Error bounds on the inverse-distance sum at H′ in trans-HCNH

HCNH is a chain H–C–N–H′ with dihedral angle τ (0° is cis), with z pointing from C to N and H in the yz plane on the +y side. It has C–H = 1.11 Å, C–N = 1.23 Å, N–H′ = 1.03 Å, ∠HCN = 125°, ∠H′NC = 119° and τ = 180°. Ĥ is the Coulomb Hamiltonian of 7 electrons (8 more are frozen) in 8 orbitals: 5a′² 6a′² 1a″² 7a′¹ of Hartree–Fock (ROHF) in cc-pVDZ, and the 4 virtual combinations closest to the STO-3G space. Its rounded integrals define a finite-basis problem, not the continuum one. Energies are in mEh, with totals counted from E(ROHF) = −93.404 Eh. The spin-averaged Fock levels are 5a′ −640 (36% on C), 6a′ −524 (78% on N), 1a″ −465 (60% on N), 7a′ −121 (77% on C), 2a″ 279 (61% on C), 8a′ 518 (38% on H′), 9a′ 695 (31% on C) and 10a′ 969 (55% on C). Percentages are uncertified weights of orbitals on atoms and, below, of vectors in excitations i → a of the ROHF determinant (only the largest are listed).

ψ is the lowest of 1204 ²A′ states (in Cs), and A is the inverse-distance sum at H′, Σ1/r over the active electrons, with r measured from the H′ nucleus (in a₀⁻¹). Operators are projected on these states. Enclose ⟨A⟩ in ψ from the means E, a and standard deviations σ, Δ of Ĥ, A in trial states φ: configuration interaction with at most a given number of unpaired electrons, the seniority. A sharp floor under the second level may be used. Bounds are rounded outwards. Widths are taken from the printed bounds; other table entries, intermediate steps and diagnostics use unrounded values.

As an exception, ratios quoted in the text come from the printed numbers. Bounds on sin θ are rounded up, and the worst-case cos θ down.

The one-electron matrix of A has the rounded eigenvalues 0.19, 0.25, 0.261, 0.323, 0.428, 0.456, 0.46, 1.117. Filling the unrounded ones from either end with 4 up spins and 3 down spins gives A₋ = 1.72 ≤ A ≤ A₊ = 4.5. Shell by shell, ROHF gives 2×0.4451 (5a′) + 2×0.4356 (6a′) + 2×0.3726 (1a″) + 0.3065 (7a′) ≈ 2.813. The determinant's Δ² = 2×0.197² (5a′ → 8a′) + 2×0.109² (6a′ → 8a′) + 2×0.0965² (1a″ → 2a″) + 0.114² (7a′ → 8a′) + 2×0.0776² (5a′ → 9a′) + 2×0.0667² (6a′ → 9a′) + … ≈ 0.419², and its σ² = 324² is 22% 5a′ 1a″ → 2a″ 10a′, 21% 1a″² → 2a″² and 13% 6a′ 1a″ → 7a′ 2a″. The second ²A′ level (76% 6a′ → 7a′), rounded down, is β = 165. A verified Cholesky factorization of Ĥ − β plus a rank-one term proves that only ψ lies below it (this step needs the whole matrix, and is not timed below).

Write ψ = φ cos θ + χ sin θ, with χ ⊥ φ. Any admixture of levels above β adds to the spread of φ's energy, so (Temple, Eckart) tan θ ≤ σ/(β − E), which for seniority 1 is 212.7/(165 + 37.9): at worst, sin θ = 0.7236 and cos θ = 0.6902. If B ⪰ 0 has mean b in φ, Cauchy–Schwarz gives ⟨B⟩ ≥ ⟨ψ|B|φ⟩²/b ≥ (b cos θ − Δ sin θ)²/b for a positive bracket (Weinhold). Here a = 2.813 and Δ = 0.4037. For B = A − 1.72 the bracket is 1.093×0.6902 − 0.4037×0.7236 = 0.462, so ⟨A⟩ ≥ 1.72 + 0.462²/1.093 ≈ 1.91. For B = 4.5 − A the bracket is 1.687×0.6902 − 0.4037×0.7236 = 0.872, so ⟨A⟩ ≤ 4.5 − 0.872²/1.687 ≈ 4.05.

The same steps for each trial state, with the milliseconds taken to find it, give:
φ | dimension | ms | E | σ | a | Δ | sin θ ≤ | lower | upper
ROHF | 1 | <0.1 | 0.0 | 324 | 2.813 | 0.419 | 0.892 | 1.73 | 4.41
seniority 1 | 210 | 3 | −37.9 | 213 | 2.813 | 0.404 | 0.724 | 1.91 | 4.05
seniority 3 | 730 | 60 | −59.7 | 136 | 2.800 | 0.394 | 0.518 | 2.19 | 3.59
seniority 5 | 1120 | 230 | −70.1 | 11.1 | 2.801 | 0.394 | 0.0471 | 2.761 | 2.842

Every interval contains the ROHF value, 2.8131, so the direction of the correlation shift is not decided. The width at seniority 5 is 6.5 times 0.0124, the distance from ROHF's 2.8131 to the uncertified true 2.8007.

Diagonalization (uncertified) gives E₀ = −70.11 and ⟨A⟩ = 2.8007, and locates the slack. For some of the trial states, the table compares the bound on sin θ that an exact E₀ would allow with the true value, and then shows what the error χ is made of and how much it changes ⟨A⟩:
φ | E − E₀ | Eckart's √((E − E₀)/(β − E₀)) | true sin θ | χ | unsigned cosine of χ and (A − a)φ | linear term, sin 2θ ⟨χ, Aφ⟩ | ⟨A⟩ − a
seniority 1 | 32 | 0.38 | 0.18 | 71% doubles | 0.092 | −0.013 | −0.012
seniority 3 | 10 | 0.22 | 0.081 | 92% doubles | 0.0090 | 0.00057 | 0.00071
seniority 5 | 0.048 | 0.015 | 0.0045 | 79% triples | 0.058 | 0.00020 | 0.00021

At seniority 3, the bound on sin θ is 6.4 times the truth: it allows for an error only 235 above E₀, while the root-mean-square excitation is 1690. For seniority 3, (A − a)φ is 93% singles and χ mainly doubles, and taking the two as parallel overstates the linear term 110-fold.

With seniority 5's sin θ ≤ 0.0471, the same quantity at some other places is bounded too:
place | range | ROHF | a | Δ | lower | upper
C | [2.54, 6.17] | 3.846 | 3.880 | 0.441 | 3.835 | 3.927
N | [2.44, 6.81] | 4.54 | 4.51 | 0.533 | 4.45 | 4.57
H | [1.66, 4.55] | 2.762 | 2.777 | 0.437 | 2.733 | 2.822

This proves the order {H, H′} < C < N.

Varying N–H′, with new orbitals, seniority 5 gives:
N–H′ | β − E | σ | sin θ ≤ | range | a | Δ | lower | upper
0.90 Å | 236 | 8.84 | 0.0375 | [1.79, 4.66] | 2.856 | 0.353 | 2.828 | 2.885
1.03 Å | 235 | 11.1 | 0.0471 | [1.72, 4.5] | 2.801 | 0.394 | 2.761 | 2.842
1.20 Å | 228 | 16.1 | 0.0707 | [1.62, 4.34] | 2.77 | 0.437 | 2.69 | 2.84
1.40 Å | 172 | 27.4 | 0.158 | [1.51, 4.13] | 2.71 | 0.443 | 2.54 | 2.89